Testing the correlations of four spins 3/2

Let Cᵢⱼ = 4⟨Sᵢ·Sⱼ⟩, with ħ = 1. Does any state have these values?
  (a) C₁₂ = −4.5, C₁₃ = −13.5, C₁₄ = −2, C₂₃ = 1.5, C₂₄ = −9.1, C₃₄ = −2.9
  (b) C₁₂ = −9.3, C₁₃ = −4.2, C₁₄ = −1.3, C₂₃ = −1.8, C₂₄ = −4.2, C₃₄ = −9.3
  (c) C₁₂ = −7.3, C₁₃ = 0.8, C₁₄ = −10.3, C₂₃ = −14.8, C₂₄ = 0.8, C₃₄ = −6.3
  (d) C₁₂ = −5.4, C₁₃ = −6, C₁₄ = 0, C₂₃ = 0, C₂₄ = −6, C₃₄ = −9

(a) Each lies in a pair's range, [−15, 9]. The total spin S of a group fixes Σ Sᵢ·Sⱼ over its pairs at [S(S+1) − Σ s(s+1)]/2, and two groups with largest spins a ≥ b have a scalar product of at least −b(a + 1). So sums of C have floors, which the tables test on each group of sites.

For three sites, the sum over all pairs is at least 4·(3/4 − 3·(15/4))/2, at S = 1/2. The sum from each site in turn to the rest, such as C₁₂ + C₁₃, is at least 4·(−3/2)·4.
sites | all pairs ≥ −21 | each site with the rest ≥ −24
1 2 3 | −16.5 | −18, −3, −12
1 2 4 | −15.6 | −6.5, −13.6, −11.1
1 3 4 | −18.4 | −15.5, −16.4, −4.9
2 3 4 | −10.5 | −7.6, −1.4, −12

For four sites, the sum over all pairs is at least 4·(0 − 4·(15/4))/2, at S = 0. The sum from each site in turn to the rest, such as C₁₂ + C₁₃ + C₁₄, is at least 4·(−3/2)·(11/2). The three ways of splitting them into two pairs give sums such as C₁₃ + C₁₄ + C₂₃ + C₂₄, of at least 4·(−3)·4.
sites | all pairs ≥ −30 | each site with the rest ≥ −33 | two against two ≥ −48
1 2 3 4 | −30.5 | −20, −12.1, −14.9, −14 | −23.1, −7.9, −30

So no state has them: C₁₂ + C₁₃ + C₁₄ + C₂₃ + C₂₄ + C₃₄ = −4.5 − 13.5 − 2 + 1.5 − 9.1 − 2.9 = −30.5 is 1.7% beyond its floor.

(b) Each lies in a pair's range, [−15, 9].

sites | all pairs ≥ −21 | each site with the rest ≥ −24
1 2 3 | −15.3 | −13.5, −11.1, −6
1 2 4 | −14.8 | −10.6, −13.5, −5.5
1 3 4 | −14.8 | −5.5, −13.5, −10.6
2 3 4 | −15.3 | −6, −11.1, −13.5

sites | all pairs ≥ −30 | each site with the rest ≥ −33 | two against two ≥ −48
1 2 3 4 | −30.1 | −14.8, −15.3, −15.3, −14.8 | −11.5, −21.7, −27

So no state has them: C₁₂ + C₁₃ + C₁₄ + C₂₃ + C₂₄ + C₃₄ = −9.3 − 4.2 − 1.3 − 1.8 − 4.2 − 9.3 = −30.1 is 0.33% beyond its floor.

(c) Each lies in a pair's range, [−15, 9].

sites | all pairs ≥ −21 | each site with the rest ≥ −24
1 2 3 | −21.3 | −6.5, −22.1, −14
1 2 4 | −16.8 | −17.6, −6.5, −9.5
1 3 4 | −15.8 | −9.5, −5.5, −16.6
2 3 4 | −20.3 | −14, −21.1, −5.5

So no state has them: C₁₂ + C₁₃ + C₂₃ = −7.3 + 0.8 − 14.8 = −21.3 is 1.4% beyond its floor.

(d) Each lies in a pair's range, [−15, 9].

sites | all pairs ≥ −21 | each site with the rest ≥ −24
1 2 3 | −11.4 | −11.4, −5.4, −6
1 2 4 | −11.4 | −5.4, −11.4, −6
1 3 4 | −15 | −6, −15, −9
2 3 4 | −15 | −6, −9, −15

For four sites, the sum over all pairs is at least 4·(0 − 4·(15/4))/2, at S = 0. The sum from each site in turn to the rest, such as C₁₂ + C₁₃ + C₁₄, is at least 4·(−3/2)·(11/2). The three ways of splitting them into two pairs give sums such as C₁₃ + C₁₄ + C₂₃ + C₂₄, of at least 4·(−3)·4.
sites | all pairs ≥ −30 | each site with the rest ≥ −33 | two against two ≥ −48
1 2 3 4 | −26.4 | −11.4, −11.4, −15, −15 | −12, −14.4, −26.4

All pass, which alone proves nothing. They belong to the mixture of 60% (3,4)↓₁↑₂ and 40% (1,3)(2,4), where (i,j) is a singlet and an arrow a fully polarized spin.